A renormalized lower bound for the spin-1 XYZ chain with single-ion anisotropy and a field along z

Each site n ∈ ℤ has a spin Sₙ of length 1 (ħ = 1), and

H = Σₙ [−SˣₙSˣₙ₊₁ − 0.5 SʸₙSʸₙ₊₁ − 0.2 SᶻₙSᶻₙ₊₁ + 0.5 (Sᶻₙ)² − 2 Sᶻₙ].

Bound the ground-state energy per site, e, by consistent marginals that a matrix-product tensor compresses.

Bounds are rounded outwards (lower ones down, upper ones up). Gaps come from the printed numbers.

Take the matrix-product state with A(+) = [[25, 0], [0, 12]], A(0) = [[0, 8], [8, 0]] and A(−) = [[1, 0], [0, 2]]. On the entries 11, 12, 22 of a symmetric M, its transfer map M → ΣAMAᵀ is [[626, 0, 64], [0, 366, 0], [64, 0, 148]], with leading eigenvalue 387 + √61217 ≈ 634.42. Contracting with the fixed point [[0.884, 0], [0, 0.116]] (shown rounded) on both sides gives ⟨SˣₙSˣₙ₊₁⟩ = 0.12116, ⟨SʸₙSʸₙ₊₁⟩ = −0.08043, ⟨SᶻₙSᶻₙ₊₁⟩ = 0.95178, ⟨(Sᶻₙ)²⟩ = 0.97391 and ⟨Sᶻₙ⟩ = 0.97059, so e ≤ −1.7255. Bond dimension χ = 16 gives e ≤ −1.725954. The best product state found has −1.702496, which puts the correlation energy at about 0.023458. Gaps to −1.725954, in brackets below, are fractions of that.

Minimizing the energy over density matrices of a window whose left and right marginals agree gives e ≥ −1.750 on 2 sites (103%), −1.738 on 3 (51%), −1.7317 on 4 (24%) and −1.7290 on 5 (13%), the last in 2 s.

Beyond four sites, keep only ω = (1⊗W⊗1)ρ(1⊗W⊗1)ᵀ, of side 9χ², where W sends the inner spins to the product of their matrices: ++ → [[625, 0], [0, 144]], +0 → [[0, 200], [96, 0]], +− → [[25, 0], [0, 24]], 0+ → [[0, 96], [200, 0]], 00 → [[64, 0], [0, 64]], 0− → [[0, 16], [8, 0]], −+ → [[25, 0], [0, 24]], −0 → [[0, 8], [16, 0]], −− → [[1, 0], [0, 4]], and so on. If R and L multiply in one more spin's matrix on the right and on the left, the next length's ω′ ⪰ 0 has tr_right ω′ = (1⊗R)ω(1⊗R)ᵀ and tr_left ω′ = (L⊗1)ω(L⊗1)ᵀ. The state is also averaged over the rotation by π about z, which the four-site ρ must respect. The true state meets all these conditions whatever the tensor, so each entry below is a lower bound on e. A column ends when it stalls, closes the gap or reaches a preset length.

sites | side of ρ | the tensor above | a χ = 3 tensor with energy −1.725945
6 | 729 | −1.7277 (7.4%), 0.3 s | −1.7277 (7.4%), 2 s
8 | 6561 | −1.72651 (2.4%), 0.4 s | −1.72651 (2.4%), 4 s
12 | 3¹² | −1.726030 (0.32%), 0.9 s | −1.726028 (0.32%), 8 s
16 | 3¹⁶ | −1.725972 (0.077%), 1 s | −1.725969 (0.064%), 15 s
24 | 3²⁴ | −1.725963 (0.038%), 2 s | −1.725960 (0.026%), 28 s
32 | 3³² | −1.725963 (0.038%), 2 s | not run

Compression leaves a gap of 0.000006 at best in this table, 508 times smaller than the 0.003046 of five full sites. A random χ = 2 tensor gives −1.7273 (5.7%) on 12 sites. Altogether −1.725960 ≤ e ≤ −1.725954. The lower bound comes from the table's entry for 24 sites and χ = 3, and the upper from the state with χ = 16, by separate certificates that are not printed.

uncertified mean | optimum on 24 sites, χ = 3 | a trial state of large χ
SˣₙSˣₙ₊₁ | 0.1241 | 0.1240
SʸₙSʸₙ₊₁ | −0.0828 | −0.0827
SᶻₙSᶻₙ₊₁ | 0.9504 | 0.9504
(Sᶻₙ)² | 0.9720 | 0.9720
Sᶻₙ | 0.9696 | 0.9696